Two equal rooms joined by one door

The hard box 0 < x < 10, 0 < y < 7 has a thin hard wall at x = 5, open for 0 < y < 6. Bound the lowest levels of the continuum −∇².

Bounds, including those on the lowest level's shift, are rounded outwards (lower ones down, upper ones up). Gaps and the shift come from the printed numbers.

Without the wall, the first levels are 149π²/4900 = 0.3001 and 74π²/1225 = 0.5962. With the door shut, the first is 74π²/1225 = 0.5962. At energy E, the mode sin qy with q = mπ/7 has κ = √(q² − E), and with unit value at the wall and zero at both ends, its slope drops there by D = 2κ coth 5κ.

Weinstein's method lowers the levels by relaxing ψ = 0 on the wall to the single condition ∫gψ dy = 0. Take g = 6 on (6, 6.25) and 1 on (6.25, 7), so that G = ∫g sin qy dy = [6 cos(6q) − 5 cos(25q/4) − cos(7q)]/q. At E = 0.315:

m | κ | D | G | G²/D ≤
1 | 0.337016i | −0.07737 | 0.6988 | −6.311
2 | 0.7005 | 1.404 | −1.3015 | 1.207
3 | 1.224 | 2.448 | 1.727 | 1.219
4 | 1.705 | 3.410 | −1.9205 | 1.082
5 | 2.1727 | 4.345 | 1.863 | 0.799
6 | 2.6337 | 5.267 | −1.573 | 0.470
7 | 3.091 | 6.182 | 1.103 | 0.197
8 | 3.5463 | 7.093 | −0.529 | 0.040
9 | 4.000 | 8.000 | −0.056 | 0.001
10 | 4.453 | 8.906 | 0.566 | 0.036

The later terms add at most 0.890, for a total of at most −0.37. A negative total means that the constraint removes the one level below E, so λ₁ ≥ 0.315. From above, let ψ solve −∇²ψ = Eψ in each room. Across the door it is piecewise linear, with 0 at the ends and 2 at 3 and 1 at 5.5. Its transform is F = [16/15 sin(3q) + 8/5 sin(11q/2) − 2 sin(6q)]/q². At E = 0.324:

m | κ | D | F | F²D ≤
1 | 0.3501136i | −0.12725 | 5.8074 | −4.291
2 | 0.6940 | 1.391 | 0.579 | 0.467
3 | 1.220 | 2.440 | −0.7404 | 1.338
4 | 1.7026 | 3.405 | 0.131 | 0.059
5 | 2.1706 | 4.341 | −0.2893 | 0.364
6 | 2.632 | 5.264 | 0.4356 | 0.999
7 | 3.0896 | 6.179 | −0.162 | 0.163
8 | 3.545 | 7.090 | −0.051 | 0.019
9 | 3.999 | 7.998 | 0.046 | 0.017
10 | 4.4517 | 8.903 | −0.0899 | 0.072

The later terms add at most 0.720, for a total of at most −0.073. This has the sign of ∫|∇ψ|² − Eψ², so λ₁ ≤ 0.324. With several functions of each kind the sums become matrices, whose negative eigenvalues count the levels. The first row below starts afresh, with a constant g on each piece of wall and a single hat function in each door, and later rows subdivide these, most finely near the wall's tips. Levels that the first row already fixes to within 0.05% are left out.

functions g, ψ | λ₁ | λ₃ | λ₄ | λ₅ | λ₁'s gap/shift | time
1, 1 | 0.312 to 0.338 | 0.94 to 1.08 | 1.103 to 1.201 | 1.200 to 1.235 | 9.3% | 0.1 s
3, 3 | 0.3159 to 0.3231 | 0.953 to 1.052 | 1.109 to 1.129 | 1.200 to 1.201 | 2.6% | 0.1 s
6, 7 | 0.3167 to 0.3179 | 0.9549 to 0.9636 | 1.110 to 1.113 | 1.200 to 1.201 | 0.43% | 0.2 s
13, 15 | 0.31694 to 0.31707 | 0.9554 to 0.9567 | 1.110 to 1.112 | 1.200 to 1.201 | 0.047% | 0.3 s

The shift of λ₁ from the shut room is 0.2791 to 0.2793, and the table divides by the first. This shift is also the splitting from the lowest odd state, since that ignores the door.